Os⁶⁷⁺ with a weaker or stronger exclusion principle

Os⁶⁷⁺ (fluorine-like osmium) has 9 electrons and a fixed nucleus, with H = Σᵢ(−½∇ᵢ² − 76/rᵢ) + W (continuum, nonrelativistic, atomic units), where W sums 1/rᵢⱼ over 36 pairs. Suppose that the electrons were fermions with g spin states: g = 2 is the real case, and g = 9 has the same lowest energy as bosons. Bound the lowest energy E(g) for g = 1, 2, 5, 6 and 9.

Bounds on energies and on their ratios are rounded outwards (lower ones down, upper ones up). Gaps and percentages come from the printed numbers.

Without W, shell n holds gn² particles at −2888/n²:

g | shell populations | Σ 1/(2n²) | E(g) ≥
1 | 1, 4, 4 | 11/9 | −7059.6
2 | 2, 7 | 15/8 | −10830.0
5 | 5, 4 | 3 | −17328.0
6 | 6, 3 | 27/8 | −19494.0
9 | 9 | 9/2 | −25992.0

Smearing the 9 electrons to Gaussians of width s lowers their repulsion, and their difference from a screening charge (charges q shaped like exp(−r²/a²)) has a positive Coulomb energy. Dropping that square gives Onsager's inequality W ≥ Σᵢu(rᵢ) − D, with u(r) = maxₛ[Σq erf(r/√(a² + s²))/r − 1/(√(2π)s)] and D = ΣΣqq′/√(π(a² + a′²)). That leaves independent electrons, whose lowest levels we add up. This holds for every g, with g(2l + 1) places in each level of −½∇² − 76/r + u.

For g = 1, (q, a) = (1.25, 0.028), (3.25, 0.064), (4.46, 0.17) gives D ≤ 326.96 and, per electron, the lower bounds 1s −2789.02, 2s −652.41, 2p³ −646.52, 3s −277.31, 3p³ −274.69, so E(1) ≥ −6482.37 − 326.96 ≥ −6809.4. Hartree–Fock for 1s 2s 2p³ 3s 3p³ gives E(1) ≤ −6767.9.

For g = 2, (q, a) = (1.49, 0.019), (3.4, 0.048), (4.09, 0.088) gives D ≤ 562.18 (the unrounded sum of self-energies near 46.6, 96.1, 75.8 and cross terms near 111, 76.4, 157) and, per electron, the lower bounds 1s² −2734.95, 2s² −630.61, 2p⁵ −620.11, so E(2) ≥ −9831.67 − 562.18 ≥ −10393.9. Hartree–Fock for 1s² 2s² 2p⁵ gives E(2) ≤ −10298.9.

For g = 5, (q, a) = (1.87, 0.012), (2.97, 0.024), (4.08, 0.079) gives D ≤ 853.85 and, per electron, the lower bounds 1s⁵ −2669.24, 2s⁴ −621.11, so E(5) ≥ −15830.64 − 853.85 ≥ −16684.5. Hartree–Fock for 1s⁵ 2s⁴ gives E(5) ≤ −16486.9.

For g = 6, (q, a) = (2.32, 0.012), (3.45, 0.024), (3.18, 0.079) gives D ≤ 1018.56 and, per electron, the lower bounds 1s⁶ −2642.29, 2s³ −616.40, so E(6) ≥ −17702.94 − 1018.56 ≥ −18721.5. Hartree–Fock for 1s⁶ 2s³ gives E(6) ≤ −18483.0.

For g = 9, (q, a) = (1.48, 0.0093), (4.74, 0.017), (2.79, 0.033) gives D ≤ 1661.71 (the unrounded sum of self-energies near 94.0, 527, 94.1 and cross terms near 409, 136, 402) and, per electron, the lower bounds 1s⁹ −2559.49, so E(9) ≥ −23035.41 − 1661.71 ≥ −24697.2. Hartree–Fock for 1s⁹ gives E(9) ≤ −24314.0. By hand, 9 copies of exp(−ζr) with ζ = 76 − 5 × 8/16 = 73.5 give −9ζ²/2 ≤ −24310.1.

Each gap, split by evaluating the steps in the determinant, against its exchange and self-interaction energy X (uncertified):

g | gap | gap/upper bound's size | smearing loss | dropped square | the rest | X | gap/X
1 | 41.5 | 0.61% | 16.8 | 24.5 | 0.2 | 86.2 | 0.48
2 | 95.0 | 0.92% | 46.2 | 48.3 | 0.5 | 116 | 0.82
5 | 197.6 | 1.2% | 98.4 | 98.4 | 0.8 | 144 | 1.4
6 | 238.5 | 1.3% | 117.5 | 120.1 | 0.9 | 160 | 1.5
9 | 383.2 | 1.6% | 182.9 | 198.6 | 1.7 | 206 | 1.9

Thomas–Fermi theory would make E proportional to g^(2/3), which ratios of the bounds can test.

g | (g/2)^(2/3) | E(g)/E(2), certified | that scaling is
1 | 0.630 | 0.651 to 0.662 | too small
5 | 1.842 | 1.586 to 1.621 | too large
6 | 2.080 | 1.778 to 1.818 | too large
9 | 2.726 | 2.339 to 2.399 | too large

So the exclusion principle costs Os⁶⁷⁺ between 13920.1 and 14398.3 hartree.